Rotational levels of ⁶⁹Ga⁸⁰Se up to J = 80

For the ²Σ⁺ state of ⁶⁹Ga⁸⁰Se, with electron spin ignored, let ρ = r/(2.208 Å) > 0 be the scaled bond length and z = 1 − 1/ρ. At rotational quantum number J, in cm⁻¹,

H_J = 0.09343(−d²/dρ² + J(J + 1)/ρ²) + V, V = 300500z² − 444000z³ − 623000z⁴ − 2551000z⁵ + 30000000z⁶.

The constant B = 0.09343 belongs to the reduced mass 37.008 u. V was fitted to CCSD(T)/def2-TZVPP energies from 2.03 to 2.52 Å (rms error 0.4 cm⁻¹ about its unrounded minimum) and made to keep a single well outside that range; the rounded numbers define H_J.

Bound the lowest eigenvalue E(J) for J ≤ 80, and the rotational constant B₀ = 0.09343⟨1/ρ²⟩ of the J = 0 state. All claims are about this model, not about experiment.

Bounds, including the coefficients of linear ones, the range of B₀'s percentage change and any figure marked "at least", are rounded outwards (lower ones down, upper ones up). Gaps and percentages come from the printed numbers.

By Sturm's theorem V ≥ 214870(z − 0.00028)² − 0.06 for all z < 1. The right side is Kratzer's potential, 214870/ρ² − 429619.7/ρ + 214749.6. Its 1/ρ² term joins the centrifugal one, leaving a Coulomb problem at any J. With g = 214870/0.09343 = 2299796.64 and n = ½ + √(g + (J + ½)²),

E(J) ≥ 214870·0.99972²·(1 − g/n²) − 0.06.

At J = 0, n = 1517.008124 and E ≥ 141.5; at J = 80, n = 1519.143108 and E ≥ 744.2. The curve 214000z², also under V and with its own g = 2290484.85, gives a lower bound β on the next level when n is raised by 1.

Trial functions ρ^p exp(−bρ) have rational moments. For J = 0 take p = 1789.1 and b = 1787, so that (3578.2 − k)⟨zᵏ⁺¹⟩ = (4.2 − 2k)⟨zᵏ⟩ + k⟨zᵏ⁻¹⟩ and ⟨z⟩ = 0.00117, ⟨z²⟩ = 0.00028027, ⟨z³⟩ = 6.72×10⁻⁷, ⟨z⁴⟩ = 2.35×10⁻⁷, ⟨z⁵⟩ = 5.03×10⁻¹⁰ and ⟨z⁶⟩ = 3.28×10⁻¹⁰. The kinetic energy is 0.09343·1787²/3577.2 = 83.405 and ⟨V⟩ = 84.221 − 0.298 − 0.146 − 0.001 + 0.010. The sum ε, rounded up below, is an upper bound, and with the variance σ² Temple's lower bound is ε − σ²/(β − ε).

J | Kratzer's bound | p | b | ε | σ² | β | Temple's bound
0 | 141.5 | 1789.1 | 1787 | 167.20 | 26.7 | 423.5 | 167.08
20 | 180.6 | 1789.35 | 1787 | 206.35 | 26.6 | 462.7 | 206.23
40 | 294.3 | 1788 | 1785 | 320.02 | 26.7 | 576.2 | 319.91
60 | 482.3 | 1784.16 | 1780 | 508.04 | 27.1 | 763.9 | 507.93
80 | 744.2 | 1782.7 | 1777 | 770.13 | 27.1 | 1025.5 | 770.01

At J = 80 the gap between the bounds, relative to the rotational energy 602.9, is 4.3% with Kratzer's curve (200 ms) and 0.020% with Temple's (70 ms, given β). Mixing in the powers ρ^(p−2) to ρ^(p+2) gives [770.098288, 770.098339], or 8.5×10⁻⁶% (5 ms, given β, p and b), and with ρ^(p−4) to ρ^(p+4) the gap is 1.7×10⁻⁷% (7 ms). Those nine functions give 167.163343 ≤ E(0) ≤ 167.163344, 206.316812 ≤ E(20) ≤ 206.316813, 319.989917 ≤ E(40) ≤ 319.989919, 508.011618 ≤ E(60) ≤ 508.011619 and 770.098331 ≤ E(80) ≤ 770.098332.

H_J is linear in λ = J(J + 1), so E is a minimum of linear functions and concave in λ. It lies above the chord from λ = 0 to 6480, and below the line given by the J = 0 trial function, whose ⟨1/ρ²⟩ is 3574²/(3578.2·3577.2). For all 81 values of J at once,

167.163 + 0.0930455λ ≤ E(J) ≤ 167.2 + 0.0932369λ.

At J = 40 (λ = 1640) this reads 319.75762 ≤ E ≤ 320.108516. The chord loses 0.23 there, against 26 for Kratzer's curve.

B₀ is the slope at λ = 0, so it lies between the slopes of the chords on either side. The operator is just as well defined for the unphysical λ = ±¼. Thirteen functions give E ≥ 167.1400345700 at λ = −¼, E ≤ 167.1633432723 at 0 and E ≥ 167.1866519707 at ¼, so 0.093234793 ≤ B₀ ≤ 0.093234810. Zero-point motion thus changes the rotational constant of ⁶⁹Ga⁸⁰Se by −0.2090% to −0.2089%. Dunham's first-order estimate, with ω = 2√(0.09343·300500) and a₁ = −444000/300500 − 2, is B + 3B²(1 + a₁)/ω = 0.09323639, too high by at least 1.5×10⁻⁶.

Concavity also makes the rigid rotor E(0) + B₀λ an upper bound. Its certified excess, beside the usual centrifugal estimate (0.09343²/300500)λ², is:

J | excess | estimate
20 | [0.0051430, 0.0051522] | 0.0051242
40 | [0.078484, 0.078516] | 0.078130
60 | [0.391066, 0.391131] | 0.38913
80 | [1.22646, 1.22659] | 1.21977

At J = 80 the estimate is too low by at least 0.0066.

Gaps and ratios use the printed bounds unless stated. Intermediate decimals and uncertified values are each rounded from full precision.